Choosing N-representability conditions beyond P, Q and G: 6 electrons in 6 orbitals of MgN⁻ at 3.05 Å

MgN⁻, with its nuclei 3.05 Å apart along z. We keep 6 electrons in 6 localized ROHF/cc-pVDZ orbitals of the triplet, and freeze the other 14. Filled in the mean field: 1 = px(N), 2 = s(Mg). Half filled: 3 = pz(N), 4 = py(N). Empty: 5 = py(Mg), 6 = pz(Mg).

H = Σ h_pq E_pq + ½ Σ (pq|rs)(E_pq E_rs − δ_qr E_ps), where E_pq = a_p†a_q + b_p†b_q, and a and b annihilate up and down electrons. Our bounds are for this finite model, defined by these rounded integrals, with h_pq = h_qp, (pq|rs) = (qp|rs) = (rs|pq) and all others zero. All energies are in millihartree.
h11 = −1983, h22 = −961, h33 = −2033, h44 = −2061, h55 = −855, h66 = −1050, h23 = 112, h26 = −129, h36 = −231, h45 = 111
(11|11) = 578, (11|22) = 150, (11|33) = 531, (11|44) = 549, (11|55) = 160, (11|66) = 235, (22|22) = 271, (22|33) = 157, (22|44) = 147, (22|55) = 248, (22|66) = 238, (33|33) = 600, (33|44) = 558, (33|55) = 167, (33|66) = 251, (44|44) = 642, (44|55) = 162, (44|66) = 238, (55|55) = 254, (55|66) = 225, (66|66) = 261
(12|12) = 2, (13|13) = 29, (14|14) = 30, (15|15) = 1, (16|16) = 6, (23|23) = 5, (24|24) = 1, (25|25) = 54, (26|26) = 43, (34|34) = 31, (35|35) = 1, (36|36) = 38, (45|45) = 7, (46|46) = 6, (56|56) = 16
(11|23) = −29, (11|26) = 33, (11|36) = 89, (11|45) = −42, (22|23) = 7, (22|26) = −8, (22|36) = −22, (22|45) = 7, (33|23) = −33, (33|26) = 36, (33|36) = 103, (33|45) = −42, (44|23) = −30, (44|26) = 33, (44|36) = 98, (44|45) = −52, (55|23) = 2, (55|26) = 10, (55|36) = −16, (55|45) = 6, (66|23) = −8, (66|26) = 21, (66|36) = −3, (66|45) = −2
(12|13) = −2, (12|16) = 1, (13|16) = 6, (14|15) = −3, (23|26) = −12, (23|36) = −5, (23|45) = 2, (24|25) = 4, (24|34) = −2, (24|56) = 2, (25|34) = −2, (25|35) = 3, (25|46) = 3, (25|56) = 10, (34|35) = −3, (34|46) = 7, (34|56) = −3, (35|46) = −1, (35|56) = −3, (36|45) = −13, (46|56) = 2

How cheaply can we bound the energy E of the lowest triplet to within 3? The variational 2-RDM (two-electron reduced density matrix) lower bound, or bootstrap, is a semidefinite program. Its unknowns are the one- and two-body moments (expectation values), and it minimizes ⟨H⟩ under conditions that the true state meets. The moments that it finds, the minimizer, need not be those of any state. They can be taken real, and averaged over spin rotations and the changes of orbitals' signs that leave H unchanged. For an open shell, averaging over rotations makes the program smaller but the bound weaker. We start with the sum rules ⟨N⟩ = 6, ⟨E_pq N⟩ = 6⟨E_pq⟩ and ⟨S²⟩ = 2, and with ⟨O†O⟩ ≥ 0 for every O that removes two electrons (the P condition), adds two (Q) or moves one (G). At each step we try further conditions, going on to larger ones, up to a limit, if none gains much. We shortlist them by their results, and from that list keep the cheapest that meets the target, or else the cheapest that gains at least three quarters as much as the best.

For orbital 1, say, α1 = a1†a1, β1 = b1†b1, α1′ = 1 − α1, n1 = E11, m1 = 2 − n1, q1 = n1 − 1, S1 is its spin, and z1, s1 and d1 project on zero, single and double occupation. A configuration lists the number of electrons in each orbital. The upper bound comes from a trial state, here the lowest triplet eigenvector, at −5340.15. Its main configurations, with their weights rounded down, are 122100 89.9%, 121101 5.1%, 102120 3.0%, 120102 0.77%, 102102 0.48%, 101121 0.21%. Numbers are computed in floating point unless they are called proved. Proved bounds are rounded outwards. Unproved energies and gains can be off by 1 in their last digit, as we round them so that they add up. Working uses the printed numbers, an expectation value given without working uses the unrounded moments, and a 0 may be a small number rounded.

Step 1. P, Q and G give −5360.70, which leaves a gap of 20.55. We show a few of the moments, rounded, in units of 10⁻³. We mostly pick ones that differ a lot from the trial state's, or that a test below depends on.
moment | meaning | trial state | minimizer
d6 | pz(Mg) doubly occupied | 14 | 47
m3 | holes in pz(N) | 73 | 407
m3q4 | holes in pz(N) times excess electrons in py(N) | 0 | 226
q1m3 | excess electrons in px(N) times holes in pz(N) | 0 | 39
S3·S6 | spin correlation of pz(N) and pz(Mg) | −26 | −62
S4·S5 | spin correlation of py(N) and py(Mg) | 0 | −120
E54 | an electron from py(N) to py(Mg) | −5 | 170
Against the trial state, the minimizer changes the terms of H that move no electrons by +15.7. Among the others, it saves most on moving an electron from py(N) to py(Mg) (−10.3), then an electron from pz(N) to pz(Mg) (−8.0), then a pair from s(Mg) to pz(Mg) (−7.5).

Erdahl's T1 condition is ⟨O†O + OO†⟩ ≥ 0 for any sum O of products of three annihilators. The three-body terms cancel. T2 is like T1, but for products of a creator followed by two annihilators. The negative eigenvalues of the whole T1 matrix, over spin orbitals, add up to −891 in those units, with most weight on products of the orbitals 256 (22%), 245 (11%), 236 (8%) and 346 (5%). Those of T2 add up to −2565, led by 6†36 (6%), 3†25 (5%), 5†45 (4%) and 6†46 (4%).

To find the numbered tests, we scan thousands of simple inequalities at the minimizer, and pick a few that it breaks, favouring short ones with a large estimated gain.

(1) W = 3 S3·S6 + S4·S6 vanishes unless pz(Mg) has an unpaired electron. If only orbital 3 has one too, W ≥ −9/4, and if only 4 has, W ≥ −¾. If both have, W is 1 in the quartet and −1 ± ½√7 in the doublets. So, rounding down, W ≥ −(19/8) s6.
⟨(19/8) s6 + 3 S3·S6 + S4·S6⟩ = (19/8)(50) + 3(−62) + (−34) ≈ −101, which is impossible. The trial state gives 31. Mixing in 101/132 ≈ 77% of the trial state would repair it, so alone it can close at most that much of the gap.

(2) X = m3 − q1 − q4, or 4 less the electrons in px(N), pz(N) and py(N), takes integer values, so X² ≥ X.
⟨X⟩ = ⟨m3 − q1 − q4⟩ = 407 − 8 − 187 = 212
⟨X²⟩ = ⟨2 + m3 − s1 + 2 z3 − s4 − 2 q1m3 + 2 q1q4 − 2 m3q4⟩ = 2000 + 407 − 992 + 2(21) − 809 − 2(39) + 2(9) − 2(226) = 136
⟨½X(X − 1)⟩ = ½(136) − ½(212) = −38, which is impossible. The trial state gives 9.8.

(3) The spin of pz(N) can couple to pz(Mg) only while that holds one electron, and S3·S6 is −¾ in a singlet and ¼ in a triplet. So S3·S6 ≥ −¾ s6.
⟨¾ s6 + S3·S6⟩ = ¾(50) + (−62) = −24.5, which is impossible. The trial state gives 15.1. So alone it can close at most 24.5/39.6 ≈ 62% of the gap.

T2′ extends T2 by letting each of its two squares add its own single annihilators, on any of the same orbitals, to O. Braces limit O to some orbitals. Three sets in braces give the orbitals for each of O's three factors. Doublet or quartet limits O to that spin. We can ask that a few orbitals have a positive reduced density matrix, with only the electron numbers and spins that the other orbitals can complete. Its higher moments are new unknowns, shared with any other condition on those orbitals.
A condition's cost is its number of Lagrange multipliers: one for an equation or inequality, and r(r + 1)/2 for each spin block with r rows, which makes 2034 for P, Q and G. Its least eigenvalue is that of its matrix at the current minimizer, in the moments' units, with a row for each distinct product of operators. Its gain is the rise in the bound when we add it and solve again. A density matrix has a row for each allowed state. Higher moments are chosen to make the least eigenvalue as large as possible, even where kept conditions share them.
To search for good orbitals for a type of condition, we estimate the gains of many choices, solve with up to three of the most promising, and list the best. Other candidates may just take the orbitals of a numbered test. In all we solve with 15 conditions, and list 9.
condition | cost | least eigenvalue | gain
(3) alone | 1 | – | 0.45
(1) alone | 1 | – | 0.68
(2) for every choice of orbitals | 20 | – | 1.61
density matrix of {3,4,6} | 103 | −1.8 | 2.58
density matrix of {1,3,4} | 103 | −0.99 | 1.84
T2′ on {2,3,6}†{2}{5} | 111 | −18 | 0.55
T1 on {2,3}{2,5,6}{3,5,6} | 181 | −30 | 6.89
T1 on {2,3,5,6} | 220 | −30 | 7.24
doublet T2 on {2,3,6}†{1,5}{2,6} | 300 | −41 | 0.95
We keep T1 on {2,3}{2,5,6}{3,5,6}, and the gap falls to 13.66.

Step 2.
moment | meaning | trial state | minimizer
d5 | py(Mg) doubly occupied | 33 | 44
m3 | holes in pz(N) | 73 | 290
m2n5 | holes in s(Mg) times electrons in py(Mg) | 133 | 212
S4·S5 | spin correlation of py(N) and py(Mg) | 0 | −98
E54 | an electron from py(N) to py(Mg) | −5 | 137

The negative eigenvalues of T1 add up to −624, led by 245 (19%), 256 (10%), 445 (7%) and 246 (6%). Those of T2 add up to −1389, led by 5†45 (9%), 6†36 (6%), 4†25 (4%) and 5†35 (4%).

(4) An odd number of electrons in s(Mg), py(N) and py(Mg) leaves a net spin. With Y = m2 − q4 − n5 and T = S2 − S4 − S5, Y + 2Tz is odd, so its square is at least 1, and averaging over rotations gives 3Y² + 4T² ≥ 3.
⟨Y²⟩ = ⟨1 + m2 + n5 + 2 z2 − s4 + 2 d5 − 2 m2q4 − 2 m2n5 + 2 q4n5⟩ = 1000 + 159 + 169 + 2(57) − 866 + 2(44) − 2(26) − 2(212) + 2(−26) = 136
⟨T²⟩ = ⟨¾ s2 + ¾ s4 + ¾ s5 − 2 S2·S4 − 2 S2·S5 + 2 S4·S5⟩ = ¾(44) + ¾(866) + ¾(82) − 2(25) − 2(−1) + 2(−98) = 500
⟨3Y² + 4T² − 3⟩ = 3(136) + 4(500) − 3000 = −592, which is impossible. The trial state gives 76.

(5) The spin of py(N) can couple to py(Mg) only while that holds one electron. So S4·S5 ≥ −¾ s5.
⟨¾ s5 + S4·S5⟩ = ¾(82) + (−98) = −36.5, which is impossible. The trial state gives 1.7.

We solve with 14 conditions, and list 8.
condition | cost | least eigenvalue | gain
density matrix of {4,5} | 15 | −6.1 | 0.31
(5) for every choice of orbitals | 30 | – | 0.38
T2′ on {1,5}†{4}{5} | 58 | −24 | 0.30
density matrix of {1,3,6} | 103 | −1.9 | 1.69
density matrix of {2,4,5} | 103 | −2.7 | 0.56
T1 on {2,4,5,6} | 220 | −38 | 0.90
density matrices of {1,3,6}, {1,4,5} and {3,4,5} | 309 | −2.8 | 3.16
T1 on {2,5}{2,3,4}{2,4,6} | 345 | −38 | 1.93
We keep the density matrices of {1,3,6}, {1,4,5} and {3,4,5}, and the gap falls to 10.50.

Step 3. The unit is now 10⁻⁴.
moment | meaning | trial state | minimizer
d6 | pz(Mg) doubly occupied | 135 | 285
m3 | holes in pz(N) | 729 | 2451
s4 | py(N) singly occupied | 9977 | 8999
S2·S4 | spin correlation of s(Mg) and py(N) | 0 | 254
E63 | an electron from pz(N) to pz(Mg) | −2444 | −2157

The negative eigenvalues of T1 add up to −2927, led by 256 (18%), 245 (13%), 346 (10%) and 125 (10%). Those of T2 add up to −8440, led by 6†36 (8%), 3†25 (6%), 2†24 (5%) and 5†36 (5%).

(6) While pz(Mg) holds one electron, the other orbitals have spin ½ or 3/2, to make 1 in all. Then S6·S = ½(S² + S6² − (S − S6)²) is 1 or −½. So S6·S ≥ −½ s6.
⟨S6·S⟩ = ⟨¾ s6 + S1·S6 + S2·S6 + S3·S6 + S4·S6 + S5·S6⟩ = ¾(766) + (−252) + (−27) + (−458) + (−419) + (−6) = −587.5
⟨½ s6 + S6·S⟩ = ½(766) + (−587.5) = −204.5, which is impossible. The trial state gives 8.2.

(7) This tests the spins and occupations of s(Mg), py(N) and py(Mg) with the T1 operators u = b2a4a5 and v = a2b4a5, writing (u,v) for ⟨u†v + vu†⟩.
(u,u) = ⟨β2α4α5 + β2′α4′α5′⟩ = ⟨¼ m2 + ¼ n5 − ¼ m2q4 − ¼ m2n5 + ¼ q4n5 − ⅓ S2·S4 − ⅓ S2·S5 + ⅓ S4·S5⟩ = ¼(1397) + ¼(1285) − ¼(163) − ¼(1930) + ¼(30) − ⅓(254) − ⅓(−9) + ⅓(−215) ≈ 1.4
(v,v) = ⟨α2β4α5 + α2′β4′α5′⟩ = ⟨¼ m2 + ¼ n5 − ¼ m2q4 − ¼ m2n5 + ¼ q4n5 − ⅓ S2·S4 + ⅓ S2·S5 − ⅓ S4·S5⟩ = ¼(1397) + ¼(1285) − ¼(163) − ¼(1930) + ¼(30) − ⅓(254) + ⅓(−9) − ⅓(−215) ≈ 139
(u,v) = ⟨−a2†b4†b2a4⟩ = ⟨⅔ S2·S4⟩ = ⅔(254) ≈ 169
For O = 2u − v, (O,O) = 4(1.4) + 139 − 4(169) ≈ −531, which is impossible. The trial state gives 157.

We solve with 27 conditions, and list 12. From a long list like this one we also drop some at random, but never the best of all.
condition | cost | least eigenvalue | gain
(6) alone | 1 | – | 0.12
(7) with any coefficients | 3 | −113 | 0.06
(6) for every choice of orbitals | 6 | – | 0.12
density matrix of {1,2,4} | 103 | −20 | 0.16
(7) for every choice of orbitals | 120 | – | 0.08
T1 on {2,4,5,6} | 220 | −177 | 0.43
T2′ on {2,3,6}†{2}{4,5} | 274 | −224 | 0.17
T1 on {2,6}{4,5}{1,2,3} | 308 | −151 | 1.41
T1 on {2,5}{2,3,4}{2,4,6} | 345 | −171 | 1.30
doublet T2 on {2,3,6}†{2,6}{1,4,5} | 666 | −211 | 0.31
quartet T2 on {2,4,5,6}†{2,4,5,6}{3,4,5,6} | 820 | −113 | 0.42
T1 on {2,3,4,5,6} | 875 | −222 | 2.50
We keep T1 on {2,3,4,5,6}, and the gap falls to 8.00.

Step 4.
moment | meaning | trial state | minimizer
m3 | holes in pz(N) | 729 | 2354
s4 | py(N) singly occupied | 9977 | 9121
S1·S2 | spin correlation of px(N) and s(Mg) | −1 | 227
E63 | an electron from pz(N) to pz(Mg) | −2444 | −2208
E12E61 | electrons from s(Mg) to px(N) and from px(N) to pz(Mg) | −196 | −1417
Against the trial state, the minimizer changes the terms of H that move no electrons by +11.9. Among the others, it saves most on moving an electron from pz(N) to pz(Mg) (−8.2), then an electron from py(N) to py(Mg) (−3.5).

The negative eigenvalues of T1 add up to −516, led by 125 (49%), 136 (13%), 445 (5%) and 124 (4%). Those of T2 add up to −3186, led by 2†12 (15%), 6†36 (10%), 1†25 (10%) and 6†16 (5%).

(8) This tests the amplitude for moving an electron from s(Mg) to pz(Mg) with the T2′ operators u = a2E21, v = m2a1, w = E26a1 and x = E61a2.
(u,u) = ⟨m2 − z2 − 2 S1·S2⟩ = 433
(v,v) = ⟨m2 + 2 z2⟩ = 2275
(w,w) = ⟨1 − q1 − ½ m2 − ½ n6 + ½ q1m2 + ½ q1n6 + ½ m2n6 − 2 S2·S6⟩ = 8928
(x,x) = ⟨1 + q1 − ½ m2 − ½ n6 − ½ q1m2 − ½ q1n6 + ½ m2n6 − 2 S1·S6⟩ = 9919
(u,v) = ⟨½ m2 + z2⟩ = 1137
(u,w) = ⟨½ E62 + ½ E62m2 + ½ E12E61⟩ = −679
(u,x) = ⟨½ E62m2 + E12E61⟩ = −1420
(v,w) = ⟨½ E62 + E62m2 − ½ E62q1⟩ = −102
(v,x) = ⟨−½ E62m2 + ½ E12E61⟩ = −705
(w,x) = ⟨−½ E62²⟩ = 938
For O = 11u − 5v + w + x, (O,O) = 121(433) + 25(2275) + 8928 + 9919 − 110(1137) + 22(−679) + 22(−1420) − 10(−102) − 10(−705) + 2(938) = −33187, which is impossible. The trial state gives 17375.

We solve with 18 conditions, and list 10.
condition | cost | least eigenvalue | gain
doublet T2 on {2,6}†{1}{2,3,6} | 78 | −208 | 0.16
density matrix of {1,2,6} | 103 | −25 | 0.18
density matrix of {3,4,6} | 103 | −7.0 | 1.32
T2′ on {2,6}†{1}{2,3,6} | 231 | −233 | 0.16
density matrices of {1,2,3}, {1,2,5}, {1,2,6} and {3,4,6} | 412 | −25 | 1.54
T2′ on {1,2,6} | 606 | −228 | 0.13
density matrix of {2,3,5,6} | 813 | −2.7 | 4.88
T1 on {1,2,5}{1,2,6}{1,3,4} | 861 | −136 | 0.19
T1 on {1,2,3,5,6} | 875 | −100 | 0.14
T2′ on {2,5,6}†{3,6}{2,4,5,6} | 1771 | −34 | 1.12
We keep the density matrix of {2,3,5,6}, and the gap falls to 3.12.

Step 5.
moment | meaning | trial state | minimizer
d6 | pz(Mg) doubly occupied | 135 | 174
m3 | holes in pz(N) | 729 | 1310
s4 | py(N) singly occupied | 9977 | 9643
S1·S2 | spin correlation of px(N) and s(Mg) | −1 | 161
E54 | an electron from py(N) to py(Mg) | −54 | 154

The negative eigenvalues of T1 add up to −524, led by 125 (50%), 136 (14%), 146 (13%) and 445 (3%). Those of T2 add up to −2120, led by 2†12 (21%), 1†25 (14%), 6†16 (7%) and 6†46 (6%).

(9) The spin of pz(Mg) can't pair fully with px(N), pz(N) and py(N) at once. They have spin j ≤ 3/2, and its product with a spin ½ is at least −(j + 1)/2. So S6·(S1 + S3 + S4) ≥ −(5/4) s6.
⟨(5/4) s6 + S1·S6 + S3·S6 + S4·S6⟩ = (5/4)(597) + (−233) + (−320) + (−261) ≈ −68, which is impossible. The trial state gives 11.1.

(10) The spin of px(N) can couple to s(Mg) only while that holds one electron. So S1·S2 ≤ ¼ s2.
⟨¼ s2 − S1·S2⟩ = ¼(216) − 161 = −107, which is impossible. The trial state gives 6.6.

condition | cost | least eigenvalue | gain
density matrix of {1,2} | 15 | −53 | 0.08
doublet T2 on {2,6}†{1}{2,6} | 36 | −208 | 0.15
T2′ on {2,6}†{1}{2,6} | 115 | −223 | 0.15
density matrix of {1,3,4,6} | 813 | −1.2 | 0.96
T1 on {1,3,4}{2,4,6}{1,2,3,4,5} | 1446 | −139 | 0.21
We keep doublet T2 on {2,6}†{1}{2,6}, and the gap falls to 2.97.

These five additions cost 2214, and meet the target. Leaving out each addition in turn would lose 0.00, 1.60, 1.32, 4.91 and 0.15. So T1 on {2,3}{2,5,6}{3,5,6}, the costliest that the target can spare, could now be dropped, which would save 181 and leave a gap of 2.97. For comparison, P, Q and G would leave 9.22 with all of T1 at a cost of 2695, or 5.75 with all of T2′ at a cost of 30201.

For the member of the multiplet with Sz = S, which S₊ annihilates, instead of the average over rotations, P, Q and G alone would cost 5772 and leave an energy gap of 12.15.

For the conditions that we kept, the Lagrange multipliers write H as a constant plus terms with nonnegative expectation values (a sum-of-squares certificate, too long to print). Rounding them and the trial state, checking in exact arithmetic and rounding the result outwards proves −5343.13 ≤ E ≤ −5340.14.
Evaluating the certificate in the trial state shows where the remaining gap is, rounded so as to add up: 0.09 in P, 0.15 in Q, 1.06 in G, 0.36 in the density matrices of {1,3,6}, {1,4,5} and {3,4,5}, 0.76 in T1 on {2,3,4,5,6}, 0.48 in the density matrix of {2,3,5,6} and 0.07 in doublet T2 on {2,6}†{1}{2,6}. The other condition has under 0.01.